A one-particle bond with moving nuclei: masses 2000, 1000 and 1 and charges 1/2, 1/2 and −1

In the 3D continuum (ħ = 1), three particles with masses 2000, 1000 and 1 and charges 1/2, 1/2 and −1 have
H = p₁²/4000 + p₂²/2000 + p₃²/2 + 1/(4r₁₂) − 1/(2r₁₃) − 1/(2r₂₃).
E is the bottom of the spectrum at zero total momentum.

Final and intermediate bounds are rounded outwards (lower ones down, upper ones up) unless uncertified, with their coefficients and those of P rounded in the safe direction. Gaps come from the printed bounds.

1. Trial states. Any state's mean energy bounds E from above. With R = r₁₂, take ψ² = Rⁿ exp(−r₁₃ − r₂₃ − (b − 1)R). Integrating out particle 3 leaves R the weight (3 + 3R + R²)Rⁿ⁺²e^(−bR), and a factor 1/r₁₃ replaces the bracket by 3 + 3R. Below, the integrals are in units of n!/bⁿ⁺¹. By parts, ψ = e^(−F) has ⟨pᵢ²⟩ = ⟨∇ᵢ²F⟩/2. With ⟨1/r₂₃⟩ = ⟨1/r₁₃⟩, that gives ⟨p₃²⟩ = ⟨1/r₁₃⟩ and ⟨p₁²⟩ = ⟨p₂²⟩ = ⟨2/r₁₃ + 2(b − 1)/R − n/R²⟩/4. The kinetic energy is T = 0.500375⟨1/r₁₃⟩ + (2(b − 1)⟨1/R⟩ − n⟨1/R²⟩)/(16000/3), and the net attraction is V = ⟨1/r₁₃⟩ − (1/4)⟨1/R⟩. The best dilation gives −V²/(4T). A scan up to n = 24 suggests the last of these:
n = 0, b = 1.8: the norm is 6/1.8² + 18/1.8³ + 24/1.8⁴ ≈ 7.22451, and ⟨1/r₁₃⟩ ≈ (6/1.8² + 18/1.8³)/7.22451 ≈ 0.68354 and ⟨1/R⟩ ≈ (3/1.8 + 6/1.8² + 6/1.8³)/7.22451 ≈ 0.62943.
So T ≤ 0.34222, V ≥ 0.52618 and E ≤ −0.52618²/(4·0.34222) ≤ −0.20225.
n = 8, b = 6.8: the norm is 270/6.8² + 2970/6.8³ + 11880/6.8⁴ ≈ 20.8409, and ⟨1/r₁₃⟩ ≈ (270/6.8² + 2970/6.8³)/20.8409 ≈ 0.73340, ⟨1/R⟩ ≈ (27/6.8 + 270/6.8² + 990/6.8³)/20.8409 ≈ 0.62177 and ⟨1/R²⟩ ≈ (3 + 27/6.8 + 90/6.8²)/20.8409 ≈ 0.42786.
So T ≤ 0.36769, V ≥ 0.57795 and E ≤ −0.57795²/(4·0.36769) ≤ −0.22711.
n = 24, b = 17: the norm is 1950/17² + 52650/17³ + 491400/17⁴ ≈ 23.34742, and ⟨1/r₁₃⟩ ≈ (1950/17² + 52650/17³)/23.34742 ≈ 0.748, ⟨1/R⟩ ≈ (75/17 + 1950/17² + 17550/17³)/23.34742 ≈ 0.630962 and ⟨1/R²⟩ ≈ (3 + 75/17 + 650/17²)/23.34742 ≈ 0.413789.
So T ≤ 0.37621, V ≥ 0.59025 and E ≤ −0.59025²/(4·0.37621) ≤ −0.23151.

2. Fixed nuclei, from below. Dropping p₁² and p₂² can only lower E (Brattsev and Epstein). With r₁ and r₂ for r₁₃ and r₂₃, in units of length 2, E is at least 1/4 times the least value of ε + 0.5/R, where ε is the lowest level of h = −∇²/2 − 1/r₁ − 1/r₂ with centres R apart. Put ξ = (r₁ + r₂)/R, η = (r₂ − r₁)/R, x = η² and ψ = (ξ + c)^σ·e^(−pξ)P(x), with σ = 2R/(2p) − 1. Then hψ/ψ + 2p²/R² = (GP/P − f)/(2r₁r₂), where y = 1/(ξ + c),
f = σ[2pc + σ + 1 − 2(p(c² − 1) + cσ)y + (σ − 1)(c² − 1)y²] and GP = (1 − x)(p²P − 2P′ − 4xP″) + 4xP′.
By Barta's inequality, P > 0 and GP ≥ P·max f prove that h is at least −2p²/R². P comes from the power series, and a polynomial is nonnegative on [0, 1] if its coefficients' running sums are.
R = 0.73, p = 0.653: σ = 1.46/1.306 − 1 ≈ 0.11792, and c = 0.94 gives f ≤ 0.2766 − 0.0082y + 0.0122y² ≤ 0.2766 for 0 < y ≤ 1/1.94. P = 1 + 0.0749x has GP − 0.2766P = 0.000009 + 0.0342116941x − 0.0319380341x² ≥ 0. So R²ε ≥ −0.852818.
R = 1.3, p = 1.07: σ = 2.6/2.14 − 1 ≈ 0.21495, and c = 0.9 gives f ≤ 0.676 + 0.005y + 0.033y² ≤ 0.688 for 0 < y ≤ 1/1.9. P = 1 + 0.22x has GP − 0.688P = 0.0169 + 0.275618x − 0.251878x² ≥ 0. So R²ε ≥ −2.2898.
R = 2.4, p = 1.72: σ = 4.8/3.44 − 1 ≈ 0.39535, and c = 0.9 gives f ≤ 1.776 − 0.022y + 0.046y² ≤ 1.778 for 0 < y ≤ 1/1.9. P = 1 + 0.59x + 0.1x² has GP − 1.778P = 0.0004 + 0.078036x + 0.372584x² − 0.29584x³ ≥ 0. So R²ε ≥ −5.9168.

3. Between those distances. R²ε is concave, since in units of R the operator R²h is linear in R. So it lies above its chords, and for U = ε + 0.5/R:
R ≤ 0.50: the united atom gives R²ε ≥ −2R², and U ≥ −1.
0.50 to 0.73: R²ε ≥ 0.267 − 1.534R, so U ≥ 0.267/R² − 1.034/R ≥ −1.002, with the minimum at R ≈ 0.516.
0.73 to 1.3: R²ε ≥ 0.988 − 2.522R, so U ≥ 0.988/R² − 2.022/R ≥ −1.035, with the minimum at R ≈ 0.977.
1.3 to 2.4: R²ε ≥ 1.997 − 3.298R, so U ≥ 1.997/R² − 2.798/R ≥ −0.981, with the minimum at R ≈ 1.43.
R ≥ 2.4: ε rises with R (Lieb and Simon), so U ≥ −5.9168/2.4² ≥ −1.028.
So E ≥ −(1/4)·1.035 = −0.25875.

Result: −0.25875 ≤ E ≤ −0.23151. The gap is 11.8% of the trial state's total binding, 0.23151. The continuum starts with the atom of particles 1 and 3, at −(2000/2001)·(1/2)²/2 = −250/2001. So the system is bound by at least 0.10657, against 0.07731 from n = 0. The exact fixed-nucleus curve, which guided each R and p, would give −0.238 as the lower bound (uncertified).

Second case. Three particles with masses 2000, 1000 and 1 and charges 2/3, 2/3 and −1 have
H = p₁²/4000 + p₂²/2000 + p₃²/2 + 4/(9r₁₂) − 2/(3r₁₃) − 2/(3r₂₃).

1. Trial states. The kinetic energy is T = 0.500375⟨1/r₁₃⟩ + (2(b − 1)⟨1/R⟩ − n⟨1/R²⟩)/(16000/3), and the net attraction is V = (4/3)⟨1/r₁₃⟩ − (4/9)⟨1/R⟩. The best dilation gives −V²/(4T). A scan up to n = 24 suggests the last of these:
n = 0, b = 1.5: the norm is 6/1.5² + 18/1.5³ + 24/1.5⁴ ≈ 12.74074, and ⟨1/r₁₃⟩ ≈ (6/1.5² + 18/1.5³)/12.74074 ≈ 0.62791 and ⟨1/R⟩ ≈ (3/1.5 + 6/1.5² + 6/1.5³)/12.74074 ≈ 0.50581.
So T ≤ 0.31429, V ≥ 0.61240 and E ≤ −0.61240²/(4·0.31429) ≤ −0.2983.
n = 8, b = 5.7: the norm is 270/5.7² + 2970/5.7³ + 11880/5.7⁴ ≈ 35.60183, and ⟨1/r₁₃⟩ ≈ (270/5.7² + 2970/5.7³)/35.60183 ≈ 0.683885, ⟨1/R⟩ ≈ (27/5.7 + 270/5.7² + 990/5.7³)/35.60183 ≈ 0.516627 and ⟨1/R²⟩ ≈ (3 + 27/5.7 + 90/5.7²)/35.60183 ≈ 0.295123.
So T ≤ 0.34267, V ≥ 0.68223 and E ≤ −0.68223²/(4·0.34267) ≤ −0.3395.
n = 24, b = 14: the norm is 1950/14² + 52650/14³ + 491400/14⁴ ≈ 41.92784, and ⟨1/r₁₃⟩ ≈ (1950/14² + 52650/14³)/41.92784 ≈ 0.694915, ⟨1/R⟩ ≈ (75/14 + 1950/14² + 17550/14³)/41.92784 ≈ 0.517601 and ⟨1/R²⟩ ≈ (3 + 75/14 + 650/14²)/41.92784 ≈ 0.278418.
So T ≤ 0.34899, V ≥ 0.69650 and E ≤ −0.69650²/(4·0.34899) ≤ −0.3475.

2. Fixed nuclei, from below. With r₁ and r₂ for r₁₃ and r₂₃, in units of length 3/2, and since 2/3 > 0.666, E is at least 4/9 times the least value of ε + 0.666/R, where ε is the lowest level of h = −∇²/2 − 1/r₁ − 1/r₂ with centres R apart.
R = 0.98, p = 0.842: σ = 1.96/1.684 − 1 ≈ 0.16390, and c = 0.926 gives f ≤ 0.4464 − 0.0104y + 0.0196y² ≤ 0.4464 for 0 < y ≤ 1/1.926. P = 1 + 0.13x has GP − 0.4464P = 0.002564 + 0.10516932x − 0.09216532x² ≥ 0. So R²ε ≥ −1.417928.
R = 1.8, p = 1.37: σ = 3.6/2.74 − 1 ≈ 0.31387, and c = 0.9 gives f ≤ 1.187 − 0.013y + 0.041y² ≤ 1.192 for 0 < y ≤ 1/1.9. P = 1 + 0.3424x + 0.0343x² has GP − 1.192P = 0.0001 + 0.00040976x + 0.06684151x² − 0.06437767x³ ≥ 0. So R²ε ≥ −3.7538.
R = 3.5, p = 2.3: σ = 7/4.6 − 1 ≈ 0.52174, and c = 0.9 gives f ≤ 2.954 − 0.033y + 0.048y² ≤ 2.954 for 0 < y ≤ 1/1.9. P = 1 + 1.16x + 0.36x² has GP − 2.954P = 0.016 + 0.05976x + 1.90456x² − 1.9044x³ ≥ 0. So R²ε ≥ −10.58.

3. Between those distances. R²ε is concave, since in units of R the operator R²h is linear in R. So it lies above its chords, and for U = ε + 0.666/R:
R ≤ 0.58: the united atom gives R²ε ≥ −2R², and U ≥ −0.852.
0.58 to 0.98: R²ε ≥ 0.407 − 1.863R, so U ≥ 0.407/R² − 1.197/R ≥ −0.881, with the minimum at R ≈ 0.680.
0.98 to 1.8: R²ε ≥ 1.374 − 2.849R, so U ≥ 1.374/R² − 2.183/R ≥ −0.868, with the minimum at R ≈ 1.26.
1.8 to 3.5: R²ε ≥ 3.475 − 4.016R, so U ≥ 3.475/R² − 3.35/R ≥ −0.808, with the minimum at R ≈ 2.07.
R ≥ 3.5: ε rises with R (Lieb and Simon), so U ≥ −10.58/3.5² ≥ −0.864.
So E ≥ −(4/9)·0.881 = −881/2250 ≥ −0.3916.

Result: −0.3916 ≤ E ≤ −0.3475. The gap is 12.7% of the trial state's total binding, 0.3475. The continuum starts with the atom of particles 1 and 3, at −(2000/2001)·(2/3)²/2 = −4000/18009. So the system is bound by at least 0.1253, against 0.0761 from n = 0. The exact fixed-nucleus curve would give −0.360 as the lower bound (uncertified).